Anticommuting sets for a cluster–Ising model on a trigonal bipyramid

Each site has a spin ½ with Pauli matrices X, Y, Z, and a string is a product of these. Enclose the lowest eigenvalue E₀ of
  (a) H = −2X₁Z₂Z₃Z₄Z₅ − 2Z₁X₂Z₃Z₄Z₅ − 2Z₁Z₂X₃Z₄Z₅ − 2Z₁Z₂Z₃X₄ − 2Z₁Z₂Z₃X₅ + Z₁Z₂ + Z₁Z₃ + Z₁Z₄ + Z₁Z₅ + Z₂Z₃ + Z₂Z₄ + Z₂Z₅ + Z₃Z₄ + Z₃Z₅
  (b) H = −3X₁Z₂Z₃Z₄Z₅ − 3Z₁X₂Z₃Z₄Z₅ − 3Z₁Z₂X₃Z₄Z₅ − 4Z₁Z₂Z₃X₄ − 4Z₁Z₂Z₃X₅ − X₁X₂ − X₁X₃ + 2X₁X₄ + 2X₁X₅ − X₂X₃ + 2X₂X₄ + 2X₂X₅ + 2X₃X₄ + 2X₃X₅

Bounds are rounded outwards (lower ones down, upper ones up). Percentages come from the rounded numbers as printed.

(a) Giving each term its own lowest eigenvalue, E₀ ≥ −19. These terms anticommute:
  X₁Z₂Z₃Z₄Z₅ with Z₁Z₂, Z₁Z₃, Z₁Z₄, Z₁Z₅
  Z₁X₂Z₃Z₄Z₅ with Z₁Z₂, Z₂Z₃, Z₂Z₄, Z₂Z₅
  Z₁Z₂X₃Z₄Z₅ with Z₁Z₃, Z₂Z₃, Z₃Z₄, Z₃Z₅
  Z₁Z₂Z₃X₄ with Z₁Z₄, Z₂Z₄, Z₃Z₄
  Z₁Z₂Z₃X₅ with Z₁Z₅, Z₂Z₅, Z₃Z₅
A sum Σ aP of mutually anticommuting strings squares to Σ a², so it is at least −√(Σ a²). Splitting the terms into such groups,
  −2Z₁Z₂Z₃X₄ + Z₁Z₄ ≥ −√(4 + 1) = −√5
  Z₂Z₄ − 2Z₁X₂Z₃Z₄Z₅ ≥ −√(1 + 4) = −√5
  Z₃Z₄ − 2Z₁Z₂X₃Z₄Z₅ ≥ −√(1 + 4) = −√5
  −2Z₁Z₂Z₃X₅ + Z₂Z₅ ≥ −√(4 + 1) = −√5
  Z₁Z₅ − 2X₁Z₂Z₃Z₄Z₅ ≥ −√(1 + 4) = −√5
  Z₁Z₂ + Z₁Z₃ + Z₂Z₃ + Z₃Z₅ ≥ −4 (term by term)
and E₀ ≥ −4 − 5√5 ≥ −15.1804.

Putting a = ⟨P⟩ gives Σ⟨P⟩² ≤ 1 on any such set. These inequalities can be added with weights, even where the sets overlap. The weighted sets
  4 × {Z₁Z₂Z₃X₄, Z₁Z₄}
  2 × {Z₁Z₂Z₃X₄, Z₂Z₄}
  1 × {Z₁Z₂Z₃X₄, Z₃Z₄}
  4 × {Z₁Z₂Z₃X₅, Z₁Z₅}
  3 × {Z₁Z₂Z₃X₅, Z₂Z₅}
  3 × {Z₁Z₂X₃Z₄Z₅, Z₃Z₄}
  4 × {Z₁Z₂X₃Z₄Z₅, Z₃Z₅}
  1 × {Z₁X₂Z₃Z₄Z₅, Z₁Z₂}
  4 × {Z₁X₂Z₃Z₄Z₅, Z₂Z₃}
  2 × {Z₁X₂Z₃Z₄Z₅, Z₂Z₄}
  1 × {Z₁X₂Z₃Z₄Z₅, Z₂Z₅}
  3 × {X₁Z₂Z₃Z₄Z₅, Z₁Z₂}
  4 × {X₁Z₂Z₃Z₄Z₅, Z₁Z₃}
add up to 7⟨X₁Z₂Z₃Z₄Z₅⟩² + 8⟨Z₁X₂Z₃Z₄Z₅⟩² + 7⟨Z₁Z₂X₃Z₄Z₅⟩² + 7⟨Z₁Z₂Z₃X₄⟩² + 7⟨Z₁Z₂Z₃X₅⟩² + 4⟨Z₁Z₂⟩² + 4⟨Z₁Z₃⟩² + 4⟨Z₁Z₄⟩² + 4⟨Z₁Z₅⟩² + 4⟨Z₂Z₃⟩² + 4⟨Z₂Z₄⟩² + 4⟨Z₂Z₅⟩² + 4⟨Z₃Z₄⟩² + 4⟨Z₃Z₅⟩² ≤ 36. By Cauchy–Schwarz, with each squared coupling divided by its coefficient in that sum,
  ⟨H⟩² ≤ 36·(4/7 + 4/8 + 4/7 + 4/7 + 4/7 + 1/4 + 1/4 + 1/4 + 1/4 + 1/4 + 1/4 + 1/4 + 1/4 + 1/4) = 1269/7,
so E₀ ≥ −13.4643.

For an upper bound, start from the state with Z₁Z₂Z₃X₄ = Z₁Z₂Z₃X₅ = Z₁Z₂X₃Z₄Z₅ = Z₁X₂Z₃Z₄Z₅ = X₁Z₂Z₃Z₄Z₅ = 1. With c = cos θ and s = sin θ, U = exp(iθG/2) has U†PU = cP + i·sPG if P anticommutes with G. Apply U in turn for
  G = Z₁Z₃Y₅, c₁ = 24/25, s₁ = −7/25
  G = Z₁Z₃Y₄, c₂ = 24/25, s₂ = −7/25
  G = Z₂Y₃Z₄Z₅, c₃ = 24/25, s₃ = −7/25
Only products of the fixed strings have nonzero means in the starting state, so ⟨X₁Z₂Z₃Z₄Z₅⟩ = ⟨Z₁Z₂X₃Z₄Z₅⟩ = c₃ = 24/25, ⟨Z₁X₂Z₃Z₄Z₅⟩ = c₁c₂ = 576/625, ⟨Z₁Z₂Z₃X₄⟩ = c₂ = 24/25, ⟨Z₁Z₂Z₃X₅⟩ = c₁ = 24/25, ⟨Z₁Z₂⟩ = ⟨Z₁Z₄⟩ = ⟨Z₁Z₅⟩ = ⟨Z₂Z₃⟩ = ⟨Z₃Z₄⟩ = ⟨Z₃Z₅⟩ = 0, ⟨Z₁Z₃⟩ = s₃ = −7/25, ⟨Z₂Z₄⟩ = s₂ = −7/25, ⟨Z₂Z₅⟩ = s₁ = −7/25. This gives ⟨H⟩ = −2·(24/25) − 2·(576/625) − 2·(24/25) − 2·(24/25) − 2·(24/25) − 7/25 − 7/25 − 7/25 = −10.3632.

Hence −13.4643 ≤ E₀ ≤ −10.3632, a gap of 30% of the trial energy's depth below the spectrum's mean (at 0). Numerically (uncertified) E₀ ≈ −10.7406, so the lower bound has 88% of the slack. In the numerical ground state the sets have Σ⟨P⟩² ≈ 0.92, 0.92, 0.92, 0.92, 0.92, 0.93, 0.93, 0.91, 0.91, 0.93, 0.93, 0.91, 0.91. Equality in the bound would need, among other things, ⟨Z₁Z₂⟩ ≈ −0.67, ⟨Z₁Z₃⟩ ≈ −0.67 and ⟨Z₂Z₃⟩ ≈ −0.67, where that state has −0.09, −0.09 and −0.09.

(b) Term by term, E₀ ≥ −32. These terms anticommute:
  X₁Z₂Z₃Z₄Z₅ with X₁X₂, X₁X₃, X₁X₄, X₁X₅
  Z₁X₂Z₃Z₄Z₅ with X₁X₂, X₂X₃, X₂X₄, X₂X₅
  Z₁Z₂X₃Z₄Z₅ with X₁X₃, X₂X₃, X₃X₄, X₃X₅
  Z₁Z₂Z₃X₄ with X₁X₄, X₁X₅, X₂X₄, X₂X₅, X₃X₄, X₃X₅
  Z₁Z₂Z₃X₅ with X₁X₄, X₁X₅, X₂X₄, X₂X₅, X₃X₄, X₃X₅
Grouping the terms,
  2X₂X₄ − 4Z₁Z₂Z₃X₄ ≥ −√(4 + 16) = −2√5
  2X₃X₄ − 4Z₁Z₂Z₃X₅ ≥ −√(4 + 16) = −2√5
  2X₁X₅ − 3X₁Z₂Z₃Z₄Z₅ ≥ −√(4 + 9) = −√13
  2X₂X₅ − 3Z₁X₂Z₃Z₄Z₅ ≥ −√(4 + 9) = −√13
  2X₃X₅ − 3Z₁Z₂X₃Z₄Z₅ ≥ −√(4 + 9) = −√13
  −X₁X₂ − X₁X₃ − X₂X₃ + 2X₁X₄ ≥ −5 (term by term)
and E₀ ≥ −5 − 4√5 − 3√13 ≥ −24.7610.

The weighted sets
  4 × {Z₁Z₂Z₃X₄, X₂X₄}
  3 × {Z₁Z₂Z₃X₄, X₃X₄}
  4 × {Z₁Z₂Z₃X₅, X₁X₄}
  1 × {Z₁Z₂Z₃X₅, X₃X₄}
  2 × {Z₁Z₂Z₃X₅, X₁X₅}
  1 × {Z₁Z₂X₃Z₄Z₅, X₁X₃}
  1 × {Z₁Z₂X₃Z₄Z₅, X₂X₃}
  4 × {Z₁Z₂X₃Z₄Z₅, X₃X₅}
  1 × {Z₁X₂Z₃Z₄Z₅, X₂X₃}
  4 × {Z₁X₂Z₃Z₄Z₅, X₂X₅}
  2 × {X₁Z₂Z₃Z₄Z₅, X₁X₂}
  1 × {X₁Z₂Z₃Z₄Z₅, X₁X₃}
  2 × {X₁Z₂Z₃Z₄Z₅, X₁X₅}
add up to 5⟨X₁Z₂Z₃Z₄Z₅⟩² + 5⟨Z₁X₂Z₃Z₄Z₅⟩² + 6⟨Z₁Z₂X₃Z₄Z₅⟩² + 7⟨Z₁Z₂Z₃X₄⟩² + 7⟨Z₁Z₂Z₃X₅⟩² + 2⟨X₁X₂⟩² + 2⟨X₁X₃⟩² + 4⟨X₁X₄⟩² + 4⟨X₁X₅⟩² + 2⟨X₂X₃⟩² + 4⟨X₂X₄⟩² + 4⟨X₂X₅⟩² + 4⟨X₃X₄⟩² + 4⟨X₃X₅⟩² ≤ 30. By Cauchy–Schwarz,
  ⟨H⟩² ≤ 30·(9/5 + 9/5 + 9/6 + 16/7 + 16/7 + 1/2 + 1/2 + 4/4 + 4/4 + 1/2 + 4/4 + 4/4 + 4/4 + 4/4) = 3606/7,
so E₀ ≥ −22.6968.

For an upper bound, start from the state with Z₁Z₂Z₃X₄ = Z₁Z₂Z₃X₅ = Z₁Z₂X₃Z₄Z₅ = Z₁X₂Z₃Z₄Z₅ = X₁Z₂Z₃Z₄Z₅ = 1. Apply U in turn for
  G = Y₁Z₂Z₃, c₁ = 12/13, s₁ = 5/13
  G = Z₁Z₂Z₄Y₅, c₂ = 12/13, s₂ = 5/13
  G = Z₁Z₃Z₄Y₅, c₃ = 12/13, s₃ = 5/13
  G = Z₂Y₃Z₄Z₅, c₄ = 24/25, s₄ = −7/25
Then ⟨X₁Z₂Z₃Z₄Z₅⟩ = c₁c₄ + s₁s₂s₄ = 3569/4225, ⟨Z₁X₂Z₃Z₄Z₅⟩ = c₃ = 12/13, ⟨Z₁Z₂X₃Z₄Z₅⟩ = c₂c₄ = 288/325, ⟨Z₁Z₂Z₃X₄⟩ = ⟨Z₁Z₂Z₃X₅⟩ = c₁c₂c₃ = 1728/2197, ⟨X₁X₂⟩ = s₁s₃c₄ − c₁s₂s₃s₄ = 396/2197, ⟨X₁X₃⟩ = s₁s₂c₄ − c₁s₄ = 1692/4225, ⟨X₁X₄⟩ = ⟨X₁X₅⟩ = −s₁c₄ + c₁s₂s₄ = −396/845, ⟨X₂X₃⟩ = s₂s₃ = 25/169, ⟨X₂X₄⟩ = ⟨X₂X₅⟩ = −s₃ = −5/13, ⟨X₃X₄⟩ = ⟨X₃X₅⟩ = −s₂ = −5/13. This gives ⟨H⟩ = −3·(3569/4225) − 3·(12/13) − 3·(288/325) − 4·(1728/2197) − 4·(1728/2197) − 396/2197 − 1692/4225 + 2·(−396/845) + 2·(−396/845) − 25/169 + 2·(−5/13) + 2·(−5/13) + 2·(−5/13) + 2·(−5/13) ≤ −19.9342.

Hence −22.6968 ≤ E₀ ≤ −19.9342, a gap of 14% of the trial energy's depth below the spectrum's mean (at 0). Numerically E₀ ≈ −20.8178, so the lower bound has 68% of the slack. In the ground state the sets have Σ⟨P⟩² ≈ 0.84, 0.84, 0.84, 0.84, 0.84, 0.84, 0.84, 0.85, 0.84, 0.85, 0.84, 0.84, 0.85. Equality in the bound would need, among other things, ⟨X₁Z₂Z₃Z₄Z₅⟩ ≈ 0.79, ⟨Z₁X₂Z₃Z₄Z₅⟩ ≈ 0.79 and ⟨Z₁Z₂Z₃X₄⟩ ≈ 0.76, where that state has 0.71, 0.71 and 0.70.